The best order of 9 unequal screened charges in a linear harmonic trap

9 classical particles move on the x axis: 3 of kind A (charge q = 1, trap energy 0.5x² − 0.5x), 3 of kind B (charge q = 3, trap energy 1.5x² − 1.5x) and 3 of kind C (charge q = 4, trap energy 2x² − 0.4x). A pair at distance r adds qq′ exp(−r)/r. Find the order in the ground state, and enclose its energy E₀.

Bounds, including the cost of other orders, are rounded outwards (lower ones down, upper ones up), and the closest rival's energy down and its slack up. Percentages come from the printed bounds.

In a fixed order each pair energy is convex in x′ − x, so it lies above its tangent at trial positions, a constant force qq′ e⁻ʳ(1 + r)/r². The particles then decouple. With G the net force on one from the others and the linear term, minimizing kx²/2 − Gx, where k = q, gives E ≥ E_trial − Σ (kx − G)²/(2k) for that whole order. Take CCCBBBAAA at −2.42, −1.28, −0.28, 0.6, 1.4, 2.24, 2.92, 3.43, 4.04. For each later particle, a row gives the distance, the pair energy and the force on that particle.
C₁ | 1.14, 4.489, 8.426 | 2.14, 0.88, 1.291 | 3.02, 0.194, 0.258 | 3.82, 0.069, 0.087 | 4.66, 0.024, 0.03 | 5.34, 0.004, 0.004 | 5.85, 0.002, 0.002 | 6.46, 0.001, 0.001
C₂ | 1, 5.886, 11.772 | 1.88, 0.974, 1.492 | 2.68, 0.307, 0.422 | 3.52, 0.101, 0.13 | 4.2, 0.014, 0.018 | 4.71, 0.008, 0.009 | 5.32, 0.004, 0.004
C₃ | 0.88, 5.656, 12.084 | 1.68, 1.331, 2.124 | 2.52, 0.383, 0.535 | 3.2, 0.051, 0.067 | 3.71, 0.026, 0.034 | 4.32, 0.012, 0.015
B₄ | 0.8, 5.055, 11.374 | 1.64, 1.065, 1.714 | 2.32, 0.127, 0.182 | 2.83, 0.063, 0.085 | 3.44, 0.028, 0.036
B₅ | 0.84, 4.625, 10.132 | 1.52, 0.432, 0.716 | 2.03, 0.194, 0.29 | 2.64, 0.081, 0.112
B₆ | 0.68, 2.235, 5.522 | 1.19, 0.767, 1.411 | 1.8, 0.275, 0.429
A₇ | 0.51, 1.177, 3.486 | 1.12, 0.291, 0.551
A₈ | 0.61, 0.891, 2.351
particle | G | kx | slack
C₁ | −9.699 | −9.68 | 4.5×10⁻⁵
C₂ | −5.021 | −5.12 | 0.0012
C₃ | −1.396 | −1.12 | 0.0095
B₄ | 1.943 | 1.8 | 0.0034
B₅ | 4.257 | 4.2 | 0.00054
B₆ | 6.679 | 6.72 | 0.00028
A₇ | 2.972 | 2.92 | 0.0014
A₈ | 3.466 | 3.43 | 0.00065
A₉ | 3.999 | 4.04 | 0.00084
The rows' pair energies sum to 5.663 + 7.294 + 7.459 + 6.338 + 5.332 + 3.277 + 1.468 + 0.891, and the trap adds 34.496. The minimum for CCCBBBAAA is therefore in [72.200, 72.219].

trial for CCCBBBAAA | lower | upper | gap/E₀
equal spacing 0.8 from −2, matched to the equilibrium | 24 | 78 | 75%
equilibrium rounded to 0.1 | 70.9 | 72.3 | 1.9%
equilibrium rounded to 0.01 | 72.200 | 72.219 | 0.026%
equilibrium rounded to 0.001 | 72.21716 | 72.21777 | 0.00084%

The closest rival, ACCCBBBAA, taken at −3.053, −2.069, −0.995, −0.019, 0.867, 1.682, 2.558, 3.32, 3.945, has the unbalanced forces 0.007, −0.006, −0.038, 0.06, −0.02, −0.026, 0.019, −0.001, 0.003, so it can't go below its energy less its slack, 72.334 − 0.001 = 72.333. Certifying all 1680 orders at their equilibria, in interval arithmetic, took 3.7 s. The table has the lowest 14 and the highest two.
rank | order | spacings | E, at least
1 | CCCBBBAAA | 1.14, 1.00, 0.88, 0.80, 0.84, 0.68, 0.51, 0.61 | 72.21774
2 | ACCCBBBAA | 0.98, 1.07, 0.98, 0.89, 0.81, 0.88, 0.76, 0.63 | 72.334
3 | CCCBBABAA | 1.14, 1.00, 0.88, 0.79, 0.60, 0.63, 0.75, 0.62 | 72.588
4 | CCCABBBAA | 1.14, 0.99, 0.65, 0.57, 0.80, 0.87, 0.76, 0.62 | 72.771
5 | CCCBABBAA | 1.14, 0.99, 0.88, 0.57, 0.58, 0.87, 0.76, 0.62 | 72.791
6 | ACCCBBABA | 0.98, 1.07, 0.98, 0.88, 0.81, 0.63, 0.67, 0.90 | 72.897
7 | CACCBBBAA | 0.78, 0.71, 0.97, 0.88, 0.81, 0.88, 0.76, 0.62 | 72.984
8 | CCACBBBAA | 1.13, 0.68, 0.65, 0.88, 0.81, 0.87, 0.76, 0.62 | 73.010
9 | ACCCBABBA | 0.98, 1.07, 0.97, 0.88, 0.58, 0.60, 0.92, 0.91 | 73.177
10 | ACCCABBBA | 0.98, 1.07, 0.97, 0.65, 0.58, 0.82, 0.92, 0.91 | 73.212
11 | CCCBBAABA | 1.14, 1.00, 0.88, 0.79, 0.59, 0.41, 0.65, 0.90 | 73.28
12 | AACCCBBBA | 0.62, 0.83, 1.02, 0.96, 0.89, 0.83, 0.93, 0.91 | 73.33
13 | CCCABBABA | 1.14, 0.99, 0.65, 0.57, 0.80, 0.62, 0.67, 0.90 | 73.34
14 | CCBCBBAAA | 1.14, 0.92, 0.86, 0.89, 0.84, 0.68, 0.51, 0.61 | 73.34
1679 | BBAAABCCC | 0.94, 0.56, 0.36, 0.35, 0.52, 0.80, 0.94, 1.10 | 90.77
1680 | BBBAAACCC | 0.96, 0.80, 0.52, 0.34, 0.34, 0.57, 0.93, 1.10 | 91.19
The first equilibrium's energy is at most 72.21775. So 72.21774 ≤ E₀ ≤ 72.21775, and the ground state is CCCBBBAAA. Any other order costs at least 0.11 more, about 0.15% of E₀.